BHe⁶⁺ at a bond length of 0.8, lowest π state: bounding the mean distance from the nucleus of charge 5 from both sides by a moment bootstrap

An electron moves around two fixed nuclei on the z axis: A, of charge 5, at z = −0.4, and B, of charge 2, at z = 0.4. The boron nucleus is A, not B. The electron's distances are a from A and b from B. E is the lowest level with angular momentum 1 about the z axis. In atomic units, without the constant Coulomb energy between A and B,
  H = −∇²/2 + V, with V = −5/a − 2/b.
Take it as known from a trial state that E ≤ −5.07859. The trial state's other means are not bounds, however. The task is to bound the mean distance from the nucleus of charge 5 in the exact state, without a basis set.

The configurations are |a − b| ≤ 0.8 ≤ a + b. Let c = (a² + b² − 0.64)/(2ab), the cosine of the angle between the directions to A and B. The lowest state is unique and has no nodes beyond those that its symmetry forces, so it is χ times a function of a and b, where χ = x + iy. As ∇²χ = 0, ∇²(χf) = χΔf, where Δf = ∇²f + 2∇χ·∇f/χ. Then
  |∇a|² = 1, |∇b|² = 1, ∇a·∇b = c, Δa = 4/a, Δb = 4/b.
The quantity to bound is the mean of O = a. In the trial state, which comes from a large variational calculation, this mean is about 0.882 (computed).

Let ψ be the lowest state, ⟨X⟩ the mean of X with weight |ψ|², and g = ∇ ln(ψ/χ). For any function f, ⟨f(H − E)⟩ = 0, which after integrating by parts reads
  ⟨f|g|²/2 + f(V − E) − Δf/4⟩ = 0.
For any vector field Y, integrating by parts gives
  ⟨Y·g + div Y/2⟩ = 0,
where div includes the weight |χ|², so that div(h∇v) = ∇h·∇v + hΔv. Here Y and ∇f must stay bounded near the charges, have no jumps, and grow at most like a power, so that no boundary term is left. The bootstrap keeps a few of these identities, forgets that they come from a wave function, and allows any probability distribution of the configuration and of g that satisfies them. The bound is the most extreme mean of any allowed distribution. An identity that this distribution already satisfies can't improve it alone. One that it violates may not either, if other distributions tie with it. To prove a bound, add the identities with multipliers, so that f and Y become sums. Completing the square in g gives
  ⟨f(V − E) − Δf/4 + div Y/2 − |Y|²/(2f)⟩ ≤ 0, provided that f ≥ 0.
As f ≥ 0, this stays true with E raised to −5.07859. Call the function in these brackets U. Then if O + U ≥ C everywhere, ⟨O⟩ ≥ C, and if O − U ≤ C everywhere, ⟨O⟩ ≤ C. “Proved” means that this was verified rigorously for all configurations by Bernstein subdivision. Proved bounds are rounded outwards. Limits are for ε → 0⁺, and a vanishing probability can still add to a mean that is large there. The distributions are rounded, so they meet even the kept identities only to within about 3% of their terms.

Each round scans a list of 28 simple identities for single additions, taking each f with its matching Y. It also looks for groups, by adding all the identities up to some degree and, if they gain, dropping the least useful in turn. It sets aside additions that gain too little, are numerically doubtful, or would bring more than 6 new identities or 14 in all. Of the rest it keeps the one with the largest estimate of ln(old gap/new gap)/(n + 1), even if another has a better bound. Here n is the number of identities added, and the gap is to the trial state's mean of O. Any other additions shown are picked afterwards, and only if their bounds are worse and don't nearly tie. The tests on the distributions also come afterwards, and play no part in the choice.

First the lower bound. Start with (1), (2) and (3):
  (1) f = 1: ⟨|g|²⟩/2 − 5⟨1/a⟩ − 2⟨1/b⟩ − E = 0.
  (2) Y = ∇a: ⟨∇a·g⟩ + 2⟨1/a⟩ = 0.
  (3) Y = ∇b: ⟨∇b·g⟩ + 2⟨1/b⟩ = 0.
With f = 0.06 and Y = 0.24∇a + 0.06∇b, ⟨O⟩ ≥ 0.4 is proved.
The allowed distribution with the smallest ⟨O⟩ is about this one (computed), which no wave function has:
  probability 1 at a = 0.4, b = 1.2 (on the axis, on the side of A), with g = −4∇a − ∇b
  probability 1.6ε at a = 0.8 + ε, b = ε (at B), with g = −4∇a − ∇b

Round 1. Some of the candidate identities, tested on this distribution with E = −5.07859:
  (4) f = b: ⟨b|g|²⟩/2 − ⟨1/b⟩ − 2 − 5⟨b/a⟩ − E⟨b⟩ = 0.
    Here the left side is 15.0 − 2.4 − 2.0 − 15.0 + 6.1 ≈ 1.7.
  (5) f = a²: ⟨a²|g|²⟩/2 − 5/2 − 2⟨a²/b⟩ − 5⟨a⟩ − E⟨a²⟩ = 0.
    Here the left side is 2.00 − 2.50 − 2.31 − 2.00 + 0.81 ≈ −4.00.
  (6) Y = a²∇a: ⟨a²∇a·g⟩ + 3⟨a⟩ = 0.
    Here the left side is −0.80 + 1.20 ≈ 0.40.
  (7) Y = a²∇b: ⟨a²∇b·g⟩ + 2⟨a²/b⟩ + ⟨ac⟩ = 0.
    Here the left side is −0.80 + 2.31 + 0.40 ≈ 1.91.
  (8) Y = b∇a: ⟨b∇a·g⟩ + 2⟨b/a⟩ + ⟨c⟩/2 = 0.
    Here the left side is −6.00 + 6.00 + 0.50 ≈ 0.50.
  (9) f = a: ⟨a|g|²⟩/2 − ⟨1/a⟩ − 5 − 2⟨a/b⟩ − E⟨a⟩ = 0.
    Here the left side is 5.00 − 2.50 − 5.00 − 3.23 + 2.03 ≈ −3.70.
  (10) Y = a∇a: ⟨a∇a·g⟩ + 5/2 = 0.
    Here the left side is −2.00 + 2.50 ≈ 0.50.
  (11) Y = a∇b: ⟨a∇b·g⟩ + 2⟨a/b⟩ + ⟨c⟩/2 = 0.
    Here the left side is −2.00 + 3.23 + 0.50 ≈ 1.73.
Adding identities to those kept so far would give (computed):
  (5), (6) and (7): ⟨O⟩ ≥ 0.53
  (4) and (8): ⟨O⟩ ≥ 0.70
  (9), (10) and (11): ⟨O⟩ ≥ 0.57
Keep (4) and (8). Leaving one of them out would give, for example (computed):
  (4) alone: ⟨O⟩ ≥ 0.42
With f = 0.414 + 0.56b and Y = (0.6 + 2b)∇a + 0.8∇b, ⟨O⟩ ≥ 0.696 is proved.
The allowed distribution with the smallest ⟨O⟩ is about this one (computed), which no wave function has:
  probability 0.52 at a = 0.53, b = 0.7 (on the side of A), with g = −2.48∇a − 0.993∇b
  probability 0.38 at a = 0.8, b = 1.6 (on the axis, on the side of A), with g = −2.9∇a − 0.61∇b
  probability 0.1 at a = 1.2, b = 0.4 (on the axis, on the side of B), with g = −2.19∇a − 1.25∇b

Round 2. Some of the candidate identities, tested on this distribution with E = −5.07859:
  (10) as above.
    Here the left side is −2.21 + 2.50 ≈ 0.29.
  (12) f = ab: ⟨ab|g|²⟩/2 − ⟨a/b⟩ − ⟨b/a⟩ − 2⟨a⟩ − 5⟨b⟩ − ⟨c⟩/2 − E⟨ab⟩ = 0.
    Here the left side is 4.05 − 0.88 − 1.48 − 1.40 − 5.06 − 0.29 + 3.69 ≈ −1.37.
  (13) Y = ab∇a: ⟨ab∇a·g⟩ + 5⟨b⟩/2 + ⟨ac⟩/2 = 0.
    Here the left side is −2.38 + 2.53 + 0.24 ≈ 0.39.
  (14) Y = ab∇b: ⟨ab∇b·g⟩ + 5⟨a⟩/2 + ⟨bc⟩/2 = 0.
    Here the left side is −2.15 + 1.75 + 0.36 ≈ −0.04.
  (9) as above.
    Here the left side is 3.69 − 1.54 − 5.00 − 1.77 + 3.55 ≈ −1.07.
  (11) as above.
    Here the left side is −1.87 + 1.77 + 0.29 ≈ 0.19.
Adding identities to those kept so far would give (computed):
  (12), (13) and (14): ⟨O⟩ ≥ 0.763
  (9) and (10): ⟨O⟩ ≥ 0.770
  (11): ⟨O⟩ ≥ 0.732
Keep (9) and (10). Leaving one of them out would give, for example (computed):
  (10) alone: ⟨O⟩ ≥ 0.725
  (9) alone: ⟨O⟩ ≥ 0.748
With f = 0.424 − 0.2a + 0.372b and Y = (0.8 − 0.4a + 1.2b)∇a + 0.53∇b, ⟨O⟩ ≥ 0.766 is proved.
The allowed distribution with the smallest ⟨O⟩ is about this one (computed), which no wave function has:
  probability 0.672 at a = 0.69, b = 0.75 (on the side of A), with g = −2.52∇a − 0.938∇b
  probability 0.27 at a = 0.53, b = 1.33 (on the axis, on the side of A), with g = −2.69∇a − 0.65∇b
  probability 0.058 at a = 1.37, b = 0.57 (on the axis, on the side of B), with g = −2.59∇a − 1.46∇b
  probability 0.086ε at a = 1/ε + 0.8, b = 1/ε (far away, on the axis, on the side of B), with g = −4.65∇a

Round 3. Some of the candidate identities, tested on this distribution with E = −5.07859:
  (12) as above.
    Here the left side tends to +∞.
  (13) as above.
    Here the left side tends to −∞.
  (11) as above.
    Here the left side is −2.08 + 1.73 + 0.29 ≈ −0.06.
  (5) as above.
    Here the left side tends to +∞.
  (6) as above.
    Here the left side tends to −∞.
  (7) as above.
    Here the left side tends to −∞.
  (14) as above.
    Here the left side tends to −∞.
  (15) Y = b∇b: ⟨b∇b·g⟩ + 5/2 = 0.
    Here the left side is −2.70 + 2.50 ≈ −0.20.
Adding identities to those kept so far would give (computed):
  (11): ⟨O⟩ ≥ 0.771
  (5), (6) and (7): ⟨O⟩ ≥ 0.823
  (12), (13) and (14): ⟨O⟩ ≥ 0.829
  (15): ⟨O⟩ ≥ 0.772
Keep (12), (13) and (14). Leaving one of them out would give, for example (computed):
  (12) and (13) alone: ⟨O⟩ ≥ 0.793
  (12) and (14) alone: ⟨O⟩ ≥ 0.811
With f = 0.8494 − 0.45a + 0.26b + 0.03ab and Y = (1.557 − a + 1.1b + 0.09ab)∇a + (0.69 − 0.16ab)∇b, ⟨O⟩ ≥ 0.827 is proved.
The allowed distribution with the smallest ⟨O⟩ is about this one (computed), which no wave function has:
  probability 0.512 at a = 1.05, b = 1.3 (on the side of A), with g = −2.73∇a − 0.62∇b
  probability 0.28 at a = 0.64, b = 0.47 (on the side of B), with g = −2.11∇a − 0.927∇b
  probability 0.17 at a = 0.35, b = 1.15 (on the axis, on the side of A), with g = −2.5∇a − 0.62∇b
  probability 0.021 at a = 2, b = 1.2 (on the axis, on the side of B), with g = −3.28∇a − 0.92∇b
  probability 0.017 at a = 0.55, b = 1.35 (on the axis, on the side of A), with g = −2.62∇a − 0.59∇b

Round 4. Some of the candidate identities, tested on this distribution with E = −5.07859:
  (6) as above.
    Here the left side is −2.49 + 2.48 ≈ −0.01.
  (15) as above.
    Here the left side is −2.75 + 2.50 ≈ −0.25.
  (5) as above.
    Here the left side is 4.14 − 2.50 − 1.54 − 4.14 + 4.01 ≈ −0.03.
  (7) as above.
    Here the left side is −2.10 + 1.54 + 0.53 ≈ −0.03.
  (11) as above.
    Here the left side is −2.04 + 1.78 + 0.30 ≈ 0.04.
Adding identities to those kept so far would give (computed):
  (6): no gain (meaning under about 1% of what is left to gain)
  (15): ⟨O⟩ ≥ 0.851
  (5), (6) and (7): ⟨O⟩ ≥ 0.843
  (11): ⟨O⟩ ≥ 0.833
Keep (15). With f = 1.4224 − 0.656a + 0.223b + 0.05ab and Y = (2.724 − 1.5a + 1.22b + 0.03ab)∇a + (1.05 − 0.2b − 0.07ab)∇b, ⟨O⟩ ≥ 0.85 is proved.

Now the upper bound. Start with (1), (2) and (3).
No bound is found with these alone, so the search first adds (9).
With f = 0.07 + 0.2a and Y = 0.4∇a + 0.28∇b, ⟨O⟩ ≤ 1.34 is proved.
The allowed distribution with the largest ⟨O⟩ is about this one (computed), which no wave function has:
  probability 0.67 at a = 1.41, b = 0.61 (on the axis, on the side of B), with g = −1.14∇a − 0.795∇b
  probability 0.33 at a = 0.37, b = 1.17 (on the axis, on the side of A), with g = −2.78∇a − 1.94∇b
  probability 0.26ε at a = 1/ε, b = 1/ε + 0.8 (far away, on the axis, on the side of A), with g = 0

Round 1. Some of the candidate identities, tested on this distribution with E = −5.07859:
  (4) as above.
    Here the left side is 5.07 − 1.38 − 2.00 − 6.67 + 5.36 ≈ 0.38.
  (11) as above.
    Here the left side is −2.40 + 3.31 + 0.50 ≈ 1.41.
  (8) as above.
    Here the left side is −2.61 + 2.67 + 0.50 ≈ 0.56.
  (15) as above.
    Here the left side is −2.61 + 2.50 ≈ −0.11.
Adding identities to those kept so far would give (computed):
  (4), (8) and (11): ⟨O⟩ ≤ 0.94
  (8): ⟨O⟩ ≤ 1.24
  (15): no gain
Keep (4), (8) and (11). Leaving one of them out would give, for example (computed):
  (4) and (11) alone: ⟨O⟩ ≤ 1.01
  (4) and (8) alone: ⟨O⟩ ≤ 1.01
With f = 0.18 + 0.24a + 0.25b and Y = (0.51 + 0.8b)∇a + (0.25 + 0.4a)∇b, ⟨O⟩ ≤ 0.947 is proved.
The allowed distribution with the largest ⟨O⟩ is about this one (computed), which no wave function has:
  probability 0.38 at a = 0.8, b = 1.6 (on the axis, on the side of A), with g = −2.32∇a − 0.738∇b
  probability 0.35 at a = 0.52, b = 0.61 (on the side of A), with g = −2.18∇a − ∇b
  probability 0.27 at a = 1.71, b = 0.91 (on the axis, on the side of B), with g = −1.51∇a − 1.14∇b

Round 2. Some of the candidate identities, tested on this distribution with E = −5.07859:
  (5) as above.
    Here the left side is 4.18 − 2.50 − 2.35 − 4.74 + 5.73 ≈ 0.32.
  (6) as above.
    Here the left side is −3.04 + 2.84 ≈ −0.20.
  (7) as above.
    Here the left side is −2.93 + 2.35 + 0.77 ≈ 0.19.
  (16) f = b²: ⟨b²|g|²⟩/2 − 5/2 − 5⟨b²/a⟩ − 2⟨b⟩ − E⟨b²⟩ = 0.
    Here the left side is 5.71 − 2.50 − 7.99 − 2.13 + 6.74 ≈ −0.17.
  (17) Y = b²∇a: ⟨b²∇a·g⟩ + 2⟨b²/a⟩ + ⟨bc⟩ = 0.
    Here the left side is −3.85 + 3.19 + 0.85 ≈ 0.19.
  (18) Y = b²∇b: ⟨b²∇b·g⟩ + 3⟨b⟩ = 0.
    Here the left side is −3.70 + 3.20 ≈ −0.50.
  (10) as above.
    Here the left side is −2.55 + 2.50 ≈ −0.05.
Adding identities to those kept so far would give (computed):
  (5), (6) and (7): ⟨O⟩ ≤ 0.911
  (16), (17) and (18): ⟨O⟩ ≤ 0.927
  (10): ⟨O⟩ ≤ 0.943
Keep (5), (6) and (7). Leaving one of them out would give, for example (computed):
  (5) and (6) alone: ⟨O⟩ ≤ 0.939
  (5) and (7) alone: ⟨O⟩ ≤ 0.912
With f = 0.3075 + 0.08a + 0.2062b + 0.11a² and Y = (0.827 + 0.5b + 0.07a²)∇a + (0.21 + 0.26a + 0.24a²)∇b, ⟨O⟩ ≤ 0.912 is proved.
The allowed distribution with the largest ⟨O⟩ is about this one (computed), which no wave function has:
  probability 0.422 at a = 0.65, b = 0.65 (in the midplane), with g = −2.19∇a − 0.89∇b
  probability 0.27 at a = 1.02, b = 1.82 (on the axis, on the side of A), with g = −2.06∇a − 0.825∇b
  probability 0.16 at a = 0.95, b = 0.99 (on the side of A), with g = −2.02∇a − 0.981∇b
  probability 0.11 at a = 1.85, b = 1.05 (on the axis, on the side of B), with g = −1.52∇a − 1.44∇b
  probability 0.038 at a = 0.2, b = 1 (on the axis, on the side of A), with g = −2.49∇a − 0.51∇b

Round 3. Some of the candidate identities, tested on this distribution with E = −5.07859:
  (13) as above.
    Here the left side is −2.93 + 2.69 + 0.33 ≈ 0.09.
  (15) as above.
    Here the left side is −2.63 + 2.50 ≈ −0.13.
  (12) as above.
    Here the left side is 4.22 − 0.93 − 1.32 − 1.83 − 5.39 − 0.31 + 5.34 ≈ −0.22.
  (14) as above.
    Here the left side is −2.70 + 2.28 + 0.41 ≈ −0.01.
  (10) as above.
    Here the left side is −2.49 + 2.50 ≈ 0.01.
Adding identities to those kept so far would give (computed):
  (13): ⟨O⟩ ≤ 0.9083
  (15): ⟨O⟩ ≤ 0.9052
  (10): ⟨O⟩ ≤ 0.9039
  (12), (13) and (14): ⟨O⟩ ≤ 0.8932
Keep (12), (13) and (14). Leaving one of them out would give, for example (computed):
  (12) and (14) alone: ⟨O⟩ ≤ 0.9009
  (12) and (13) alone: ⟨O⟩ ≤ 0.9035
With f = 0.3618 + 0.2546a − 0.037b + 0.06a² + 0.11ab and Y = (1.047 − 0.03b + 0.009a² + 0.6ab)∇a + (0.095 + 0.62a + 0.1a² − 0.2ab)∇b, ⟨O⟩ ≤ 0.8937 is proved.
The allowed distribution with the largest ⟨O⟩ is about this one (computed), which no wave function has:
  probability 0.486 at a = 0.7, b = 0.8 (on the side of A), with g = −2.27∇a − 0.775∇b
  probability 0.29 at a = 1.3, b = 1.65 (on the side of A), with g = −2.37∇a − 0.66∇b
  probability 0.11 at a = 0.33, b = 1.13 (on the axis, on the side of A), with g = −2.74∇a − 0.52∇b
  probability 0.074 at a = 1.63, b = 0.83 (on the axis, on the side of B), with g = −1.76∇a − 1.04∇b
  probability 0.04 at a = 0.48, b = 0.32 (between A and B, on the side of B), with g = −2.25∇a − 0.765∇b

Round 4. Some of the candidate identities, tested on this distribution with E = −5.07859:
  (10) as above.
    Here the left side is −2.48 + 2.50 ≈ 0.02.
  (15) as above.
    Here the left side is −2.56 + 2.50 ≈ −0.06.
  (18) as above.
    Here the left side is −3.31 + 3.20 ≈ −0.11.
  (19) f = b³: ⟨b³|g|²⟩/2 − 9⟨b⟩/2 − 5⟨b³/a⟩ − 2⟨b²⟩ − E⟨b³⟩ = 0.
    Here the left side is 7.65 − 4.80 − 9.34 − 2.59 + 8.91 ≈ −0.17.
  (20) Y = b³∇a: ⟨b³∇a·g⟩ + 2⟨b³/a⟩ + 3⟨b²c⟩/2 = 0.
    Here the left side is −5.13 + 3.73 + 1.53 ≈ 0.13.
  (21) Y = b³∇b: ⟨b³∇b·g⟩ + 7⟨b²⟩/2 = 0.
    Here the left side is −4.65 + 4.54 ≈ −0.11.
Adding identities to those kept so far would give (computed):
  (10): ⟨O⟩ ≤ 0.8921
  (15): ⟨O⟩ ≤ 0.8903
  (18): ⟨O⟩ ≤ 0.8917
  (19), (20) and (21): ⟨O⟩ ≤ 0.8922
Keep (15). With f = 0.38706 + 0.214a − 0.117b + 0.059a² + 0.172ab and Y = (1.075 − 0.2b − 0.02a² + 0.7ab)∇a + (0.0878 + 0.54a − 0.06b + 0.15a² − 0.13ab)∇b, ⟨O⟩ ≤ 0.8906 is proved.

Together, 0.85 ≤ ⟨O⟩ ≤ 0.8906.